Exactly solvable pieces for the SU(3) Heisenberg model on the breathing kagome lattice, J = (1, 1/2)

SU(3) spins, each with three colours, sit on the infinite breathing kagome lattice. Its 2D cell has three sites (A1 to A3), and A2(1,−1) is A2 shifted by (1,−1) cells. Each cell's six bonds form two symmetry classes:
class 1, J₁ = 1: A1–A2, A1–A3, A2–A3 (making triangles)
class 2, J₂ = 1/2: A1–A2(1,−1), A1–A3(0,−1), A2–A3(−1,0) (making triangles)
H = Σ J Pᵢⱼ counts each bond once, and Pᵢⱼ swaps two sites' colours. Bound the ground-state energy per site, e.

Decimal bounds are rounded outwards (lower ones down, upper ones up). Gaps and percentages come from the printed numbers.

Let pₖ be the mean of ⟨P⟩ over class k. The classes have 1 and 1 bonds per site, so e = p₁ + (1/2)p₂. An operator inequality on a small piece, averaged over its symmetry copies, constrains p₁ and p₂ in any state. Minimizing e under such constraints gives a lower bound. A piece's sites are numbered as listed. The sum C of all swaps within a set equals Σ (column − row) over the boxes of its Young diagram, which has at most three rows, and subsets' diagrams combine by the Littlewood–Richardson rule. Diagrams are given by row lengths, in the order of the C terms.

Single bonds allow −1 ≤ p₁, p₂ ≤ 1, so e ≥ −3/2, with the optimum p = (−1, −1).

Stars.
(a) On the three-arm star {A1, A2, A3, A3(0,−1)}, P₁₂+P₁₃+P₁₄ = C(1…4) − C(2…4) has minimum −2, at [2,1,1] [2,1] (C = −2, 0), and next −1, at [3,1] [3] (C = 2, 3). Its bonds 1–2, 1–3 (class 1) and 1–4 (class 2) give 2p₁ + p₂ ≥ −2, which the last optimum's −3 violates.
By (a), e = (1/2)(2p₁ + p₂) ≥ −1, now at p = (−1, 0).

Simplices gain nothing, as p = (−1, 0) still satisfies both inequalities kept for these pieces: 3p₂ ≥ −3, from equal weights on the triangle {A1, A3(0,−1), A2(1,−1)}; and 3p₁ ≥ −3, from equal weights on the triangle {A1, A2, A3}.

Pieces with weighted inner bonds gain nothing, as p = (−1, 0) still satisfies all 9 inequalities kept for these pieces, which aren't listed here.

Trial states give upper bounds.
A group of n sites, antisymmetrized in n colours, has P = −1 inside. Between groups of n and m sites with s colours in common, ⟨P⟩ = s/(nm).
Colour {A1, A2} with 1,2 and {A3} with 3, and repeat in every cell. Then p₁ = (−1 + 2 × 0)/3 = −1/3 and p₂ = (2 × 0 + 1/2)/3 = 1/6, so e ≤ −1/4 = −0.25.
Colour {A1, A2, A3} with 1,2,3, and repeat in every cell. Then p₁ = −1 and p₂ = 1/3, so e ≤ −5/6 < −0.8333.
Random colours have e = 1/2, and the second state gains 4/3 on that.

Each row keeps the pieces above it, except in the last column. Gaps run from the exact fractions above to the −5/6 of the second state, relative to that gain.
pieces added | inequalities kept for these pieces (the strongest for each left side) | e ≥ | gap | e ≥ from these and single bonds
single bonds | 4 | −1.5000 | 50% | −1.5000
stars | 5 | −1.0000 | 13% | −1.0000
simplices | 2 | −1.0000 | 13% | −1.5000
pieces with weighted inner bonds | 9 | −1.0000 | 13% | −1.5000
Of the inequalities kept in all rows together, 13 aren't printed above, as no bound in the table needs them.

So −1.0000 ≤ e ≤ −0.8333. With e ≤ −5/6, single bonds and the lettered inequalities force p₁ ≤ −0.333; p₂ ≤ 0.334. Separable pairs have p₁ ≥ 0, so there are entangled bonds in class 1.

Varying J₂ alone also uses:
  2p₁ + 2p₂ ≥ −2, from equal weights on the four-arm star {A1, A2, A3, A3(0,−1), A2(1,−1)}
The bound is then a broken line:
J₂ | optimal p | e ≥
0 to 1 | (−1, 0) | −1
1 to 2 | (0, −1) | −J₂